Casimir bounds for Mn₇Cu₄ as an 11-site fragment of the body-centred cubic lattice

Sites 1, 4…8, 11 are Mn²⁺ (s = 5/2); sites 2, 3, 9, 10 are Cu²⁺ (s = 1/2). H = Σ J Sᵢ·Sⱼ over 18 bonds (model values, cm⁻¹):
J = 10 on 2–4, 2–6, 2–7, 3–5, 3–6, 3–8, 4–9, 5–10, 6–9, 6–10, 7–9, 8–10
J = 6 on 1–4, 1–5, 7–11, 8–11
J = 4 on 1–6, 6–11
Bound E₀, the lowest of its 4,478,976 energies, by splitting H into solvable pieces.

Bounds, including those in the coupled state's steps, are rounded outwards (lower ones down, upper ones up). Gaps, the slack and its shares come from the printed numbers.

If H is a sum of pieces, E₀ is at least the sum of their lowest eigenvalues. S(A) sums the spins on the sites A, so S(A)² = Σ s(s+1) + 2Σ Sᵢ·Sⱼ. Two such spins of sizes a and b, coupled to c (written a ⊗ b → c), have S(A)·S(B) = [c(c+1) − a(a+1) − b(b+1)]/2. Images are under the 16 symmetries generated by (3 10), (1 11)(4 7)(5 8) and (2 3)(4 5)(7 8)(9 10).

Minimizing each bond, E₀ ≥ −4×6×(5/2)×(5/2 + 1) − 2×4×(5/2)×(5/2 + 1) − 12×10×(1/2)×(5/2 + 1) = −490. That would need S₁·S(4,5,6) = −3×8.75 = −26.25, below its minimum −21.25.

A star is a site with some of its neighbours. A linear program shares the couplings among stars:
  4 S₁·S(4,5,6) ≥ −4×(5/2)×(15/2 + 1) = −85; likewise S₁₁·S(6,7,8)
  10 S₂·S(4,6,7) ≥ −10×(1/2)×(15/2 + 1) = −42.5; likewise S₃·S(5,6,8), S₉·S(4,6,7) and S₁₀·S(5,6,8)
  2 S₁·S(4,5) ≥ −2×(5/2)×(5 + 1) = −30; likewise S₁₁·S(7,8)
Pairs in several pieces get their full J: 4 + 2 = 6 on 1–4 (and pairs equivalent by symmetry). So E₀ ≥ −2×85 − 4×42.5 − 2×30 = −400. Bicliques such as S(2,9)·S(4,6,7) gain nothing.

Any state's mean energy bounds E₀ from above. A collinear state with 4…8 down satisfies every bond and gives −4×37.5 − 2×25 − 12×12.5 = −350. In a coupled state Sᵢ acts as gᵢS(A) (projection theorem), with g = 1 at first. Joining A to B adds the energy K times the product S(A)·S(B), where K = Σ J gᵢgⱼ over the bonds between them:
  Align S(2,9) to 1: g = 1/2.
  Align S(3,10,11) to 7/2: g = 1/7 for s = 1/2 and 5/7 for s = 5/2.
  Align S(4,6,7) to 15/2: g = 1/3.
  S(2,9) with S(4,6,7), 1 ⊗ 15/2 → 13/2: product (48.75 − 2 − 63.75)/2 = −8.5, K = 6×10×(1/3)×(1/2) = 10, energy −85; g scales by (2 − 8.5)/48.75 = −2/15 and 17/15.
  S(2,4,6,7,9) with S₅, 13/2 ⊗ 5/2 → 9: product (90 − 48.75 − 8.75)/2 = 16.25, K = 0, energy 0; g scales by (48.75 + 16.25)/90 = 13/18 and 5/18.
  S₁ with S(2,4,5,6,7,9), 5/2 ⊗ 9 → 13/2: product (48.75 − 8.75 − 90)/2 = −25, K = 6×(221/810) + 6×(5/18) + 4×(221/810) = 356/81, energy −8900/81; g scales by (8.75 − 25)/48.75 = −1/3 and 4/3.
  S(1,2,4,5,6,7,9) with S₈, 13/2 ⊗ 5/2 → 9: product (90 − 48.75 − 8.75)/2 = 16.25, K = 0, energy 0; g scales by (48.75 + 16.25)/90 = 13/18 and 5/18.
  S(1,2,4…9) with S(3,10,11), 9 ⊗ 7/2 → 11/2: product (35.75 − 90 − 15.75)/2 = −35, K = 2×10×(1/7)×(65/243) + 2×10×(1/7)×(2873/10935) + 4×(2873/10935)×(5/7) + 6×(2873/10935)×(5/7) + 2×10×(1/7)×(5/18) + 6×(5/18)×(5/7) > 5.37572, energy < −188.150.
So E₀ ≤ −85 − 8900/81 − 188.150 < −383.02, with S = 11/2.

method | certified E₀ | relative gap to −392.52
18 bonds | ≥ −490.00 | 25%
+ 97 stars | ≥ −400.00 | 1.9%
+ 20 bicliques | ≥ −400.00 | 1.9%
+ mixtures of S(A)², S(B)², S(A)·S(B) on pairs, ≤ 6 connected sites, stars or bicliques (0.2 s) | ≥ −400.00 | 1.9%
SDP, ⟨O†O⟩ ≥ 0 for O linear in the spins (14 moments, <0.1 s) | ≥ −587.41 | 50%
SDP, O quadratic (222 moments, 0.2 s) | ≥ −392.92 | 0.10%
collinear | ≤ −350.00 | 11%
coupled | ≤ −383.02 | 2.4%
matrix-product state (80 multiplets kept, S = 11/2, 2 s) | ≤ −392.52 | 0

Uncertified ⟨Sᵢ·Sⱼ⟩, averaged over images, in the matrix-product state (coupled state in brackets): −7.19 (−6.82) on 1–4, −6.56 (−6.69) on 1–6, −1.40 (−1.39) on 2–4, −1.39 (−1.37) on 2–6. The last split's slack, −392.52 + 400 = 7.48, divides among its pieces by how far their means in that state (from unrounded correlations) exceed their minima:
piece | mean | minimum | share with images
4 S₁·S(4,5,6) | −83.71 | −85 | 34%
2 S₁·S(4,5) | −28.74 | −30 | 34%
10 S₂·S(4,6,7) | −41.906 | −42.5 | 32%